A biaxial molecular magnet of spin 5 in a field along its hard axis: bounds from sums of squares

A giant spin has the anisotropy D S_z² + E′(S_x² − S_y²), with D = 1 and E′ = −0.1, so that x is its easy axis and z its hard one. The Zeeman field is (0, 0, 1). On the 11 states of S = 5, with [S_x, S_y] = iS_z,
H = −0.1 S_x² + 0.1 S_y² + S_z² − S_z.
Bound the lowest eigenvalue E.

Bounds are rounded outwards (lower ones down, upper ones up). Gaps and percentages come from the printed numbers, unless stated otherwise.

A coherent state along the unit vector n has ⟨S_x²⟩ = 22.5 n_x² + 2.5, so ⟨H⟩ = −2.25 n_x² + 2.25 n_y² + 22.5 n_z² − 5 n_z + 2.5. At n = (√0.99, 0, 0.1), E ≤ 0.00. At the unrounded minimum the curvatures of ⟨H⟩/S are 1.800 and 9.799, so harmonic fluctuations would lower its −0.003 by (√9.799 − √1.800)²/4, to −0.803 (uncertified). With m the projection on the unrounded best n, the states m = 4 and 3 lie 5.80 and 10.3 above m = 5, and |⟨5|H|3⟩| ≈ 2.98. Mixing m ≥ 3 gives E ≤ −0.803, m ≥ 1 gives E ≤ −0.962 and m ≥ −3 gives E ≤ −1.012.

Berezin–Lieb. H is an integral over coherent-state projectors, which resolve the identity, of a function found by S_x → 6 n_x and S_x² → 6·6.5 n_x² − 3. So E is at least that function's minimum on the sphere. The function is −3.9 n_x² + 3.9 n_y² + 39 n_z² − 6 n_z − 3. Adding 3.9 (n² − 1) and completing squares, E ≥ −3 − 3.9 − 3²/42.9 ≥ −7.11.

Real squares. Adding 0.1 times the Casimir S_x² + S_y² + S_z² = 30 gives H + 3 = 0.2 S_y² + 1.1 S_z² − S_z. Completing each square, E ≥ −3 − 0.5²/1.1 ≥ −3.23. Equality would need the sharp values S_y = 0 and S_z ≈ 0.455, against ΔS_x ΔS_y ≥ |⟨S_z⟩|/2 ≈ 0.2275. Complex squares A†A, with A linear in the spin, could also use the commutators, but here the best of them give only −3.23.

Diagonalization gives E ≤ −1.018, which is about 1.02 below the best coherent state's −0.003. Gaps are shares of that 1.02. The harmonic estimate is too high by 21%. The best sums of squares of polynomials of degree d in the spin give these bounds, beside the (uncertified) moments of their dual solutions. Each row has its own certificate, which isn't printed.
d | operators | E ≥ | gap | ⟨S_x²⟩ | ⟨S_y²⟩ | ⟨S_z²⟩ | ⟨S_z⟩ | time
1 | 4 | −3.227 | 217% | 29.79 | 0.002 | 0.21 | 0.45 | 20 ms
2 | 9 | −1.230 | 21% | 22.27 | 6.96 | 0.77 | 0.47 | 60 ms
3 | 16 | −1.117 | 9.7% | 22.02 | 7.14 | 0.85 | 0.47 | 0.2 s
4 | 25 | −1.112 | 9.2% | 21.97 | 7.18 | 0.84 | 0.48 | 0.4 s
exact | – | −1.019 | – | 22.46 | 6.32 | 1.23 | 0.63 | –

For other spins, with the linear terms multiplied by S/5, the energy, that scale and each method's gap are below. The row S = 5 uses the figures above, and the others unrounded ones.
S | E ≤ | scale | Berezin–Lieb | real squares | d = 1 | d = 2
5/2 | −0.07 | 0.757 | 412% | 113% | 113% | 7.8%
5 | −1.01 | 1.02 | 597% | 217% | 217% | 21%
10 | −7.34 | 1.89 | 618% | 242% | 242% | 10%
20 | −36.39 | 3.66 | 623% | 253% | 253% | 5.1%